Where are the electrons of Gd⁵⁺?

The gadolinium ion Gd⁵⁺ has 59 electrons and a fixed nucleus, with H = Σᵢ(−½∇ᵢ² − 64/rᵢ) + W (continuum, nonrelativistic, atomic units), where W sums 1/rᵢⱼ over 1711 pairs. Let n count the electrons within R of the nucleus. Bound ⟨n⟩ in an exact ground state, of energy E, for R = 0.032, 0.11, 0.35, 0.77 and 2 bohr.

Bounds are rounded outwards (lower ones down, upper ones up). The gap and percentages come from the printed numbers.

The Hartree–Fock determinant [Xe] 4f⁵ ⁶H° gives E ≤ −10815. So for any number t, a lower bound L on H + tn gives, in the ground state, t⟨n⟩ ≥ L − E ≥ L + 10815. Smearing the 59 electrons to Gaussians of width s lowers their repulsion, and their difference from a screening charge (charges q shaped like exp(−r²/a²)) has a positive Coulomb energy. Dropping that square gives Onsager's inequality W ≥ Σᵢu(rᵢ) − D, with u(r) = maxₛ[Σq erf(r/√(a² + s²))/r − 1/(√(2π)s)] and D = ΣΣqq′/√(π(a² + a′²)). That leaves independent electrons, whose lowest levels we add up. At t = 0, (q, a) = (2.3, 0.026), (8.6, 0.084), (19.1, 0.23), (27.8, 0.67) gives D ≤ 4103.25 (the unrounded sum of self-energies near 81.2, 351, 633, 460 and cross terms near 254, 214, 108, 757, 400, 846). At a few radii, with one term for each Gaussian and the smeared electron's self-energy last, adding the terms as rounded:

r | best s | u(r) | screened charge 64 − ru
0.01 | 0.016 | 82 + 113 + 93 + 47 − 25 = 310 | 60.9
0.03 | 0.020 | 62 + 108 + 93 + 47 − 20 = 290 | 55.3
0.1 | 0.041 | 22.9 + 74.8 + 86.9 + 46.4 − 9.7 = 221.3 | 41.9
0.3 | 0.098 | 7.7 + 28.6 + 58.0 + 43.5 − 4.1 = 133.7 | 23.9
1 | 0.31 | 2.30 + 8.60 + 19.10 + 26.26 − 1.29 = 54.97 | 9.0
3 | 1.3 | 0.77 + 2.86 + 6.36 + 9.23 − 0.31 = 18.91 | 7.3

Lower bounds on the filled levels of −½∇² − 64/r + u are 1s² −1751.88, 2s² −284.43, 2p⁶ −271.96, 3s² −65.76, 3p⁶ −60.02, 3d¹⁰ −49.05, 4s² −15.55, 4p⁶ −13.23, 4d¹⁰ −8.99, 5s² −4.42, 5p⁶ −3.73, 4f⁵ −3.67, so E ≥ −6936.47 − 4103.25 ≥ −11040. That gap, 225 or 2.1% of the upper bound's size, gets divided by t, so t can't be small, while a large t distorts the atom.

The term tn is a barrier of radius R for t > 0, which bounds the count from below, and a well for t < 0, which bounds it from above. The screening is refitted each time. The table has the best t tried from a round series, and, if that gives information, a smaller and a larger one.

R | t | L | count
0.032 | 500 | −10092 | ≥ 1.4
0.032 | 1000 | −9264 | ≥ 1.5
0.032 | 2000 | −8074 | ≥ 1.3
0.032 | −300 | −11669 | ≤ 2.9
0.032 | −700 | −12591 | ≤ 2.6
0.032 | −1500 | −14834 | ≤ 2.7
0.11 | 100 | −10121 | ≥ 6.9
0.11 | 200 | −9322 | ≥ 7.4
0.11 | 500 | −7832 | ≥ 5.9
0.11 | −70 | −11753 | ≤ 13.4
0.11 | −150 | −12650 | ≤ 12.3
0.11 | −300 | −14635 | ≤ 12.8
0.35 | 30 | −10213 | ≥ 20.0
0.35 | 70 | −9251 | ≥ 22.3
0.35 | 150 | −8124 | ≥ 17.9
0.35 | −20 | −11634 | ≤ 41.0
0.35 | −50 | −12658 | ≤ 36.9
0.35 | −100 | −14755 | ≤ 39.4
0.77 | 15 | −10402 | ≥ 27.5
0.77 | 30 | −9893 | ≥ 30.7
0.77 | 70 | −8741 | ≥ 29.6
0.77 | −700 | −52115 | ≤ 59.0 (no information)
2 | 15 | −10284 | ≥ 35.4
2 | 30 | −9679 | ≥ 37.8
2 | 70 | −8500 | ≥ 33.0
2 | −500 | −40537 | ≤ 59.5 (no information)

For the barrier of height 1000 and radius 0.032, (q, a) = (1.9, 0.03), (8.9, 0.091), (18.3, 0.23), (28.9, 0.65) gives D ≤ 4002.98 and, per electron, the lower bounds 1s² −1083.26, 2p⁶ −246.41, 2s² −229.91, 3s² −54.46, 3p⁶ −53.77, 3d¹⁰ −49.98, 4s² −12.49, 4p⁶ −11.37, 4d¹⁰ −8.71, 5s² −3.76, 5p⁶ −3.32, 4f⁵ −3.30, so H + tn ≥ −5260.38 − 4002.98 ≥ −9264. Hence ⟨n⟩ ≥ (−9264 + 10815)/1000 ≥ 1.5.

For the well of depth 700 and radius 0.032, (q, a) = (2.9, 0.026), (8.2, 0.081), (19.8, 0.23), (27, 0.7) gives D ≤ 4201.69 and, per electron, the lower bounds 1s² −2299.67, 2p⁶ −311.18, 2s² −308.22, 3s² −70.60, 3p⁶ −68.52, 3d¹⁰ −48.20, 4s² −17.02, 4p⁶ −15.51, 4d¹⁰ −9.15, 5s² −4.68, 5p⁶ −4.09, 4f⁵ −3.90, so H + tn ≥ −8389.18 − 4201.69 ≥ −12591. Hence ⟨n⟩ ≤ (−12591 + 10815)/(−700) ≤ 2.6.

Taking the best rows, and that the count lies between 0 and 59:

R | subshells with ⟨r⟩ < R | determinant's count | certified count | enclosed charge 64 − ⟨n⟩
0.032 | 1s | 2.0 | 1.5 to 2.6 | 61.4 to 62.5
0.11 | 1s 2s 2p | 9.6 | 7.4 to 12.3 | 51.7 to 56.6
0.35 | 1s 2s 2p 3s 3p 3d | 28.2 | 22.3 to 36.9 | 27.1 to 41.7
0.77 | 1s 2s 2p 3s 3p 3d 4s 4p 4d 4f | 45.9 | 30.7 to 59.0 | 5.0 to 33.3
2 | 1s 2s 2p 3s 3p 3d 4s 4p 4d 4f 5s 5p | 58.1 | 37.8 to 59.0 | 5.0 to 26.2

The intervals span 55%, 51%, 52%, 62% and 36% of the determinant's counts. On average at most 21.2 electrons lie beyond 2 bohr.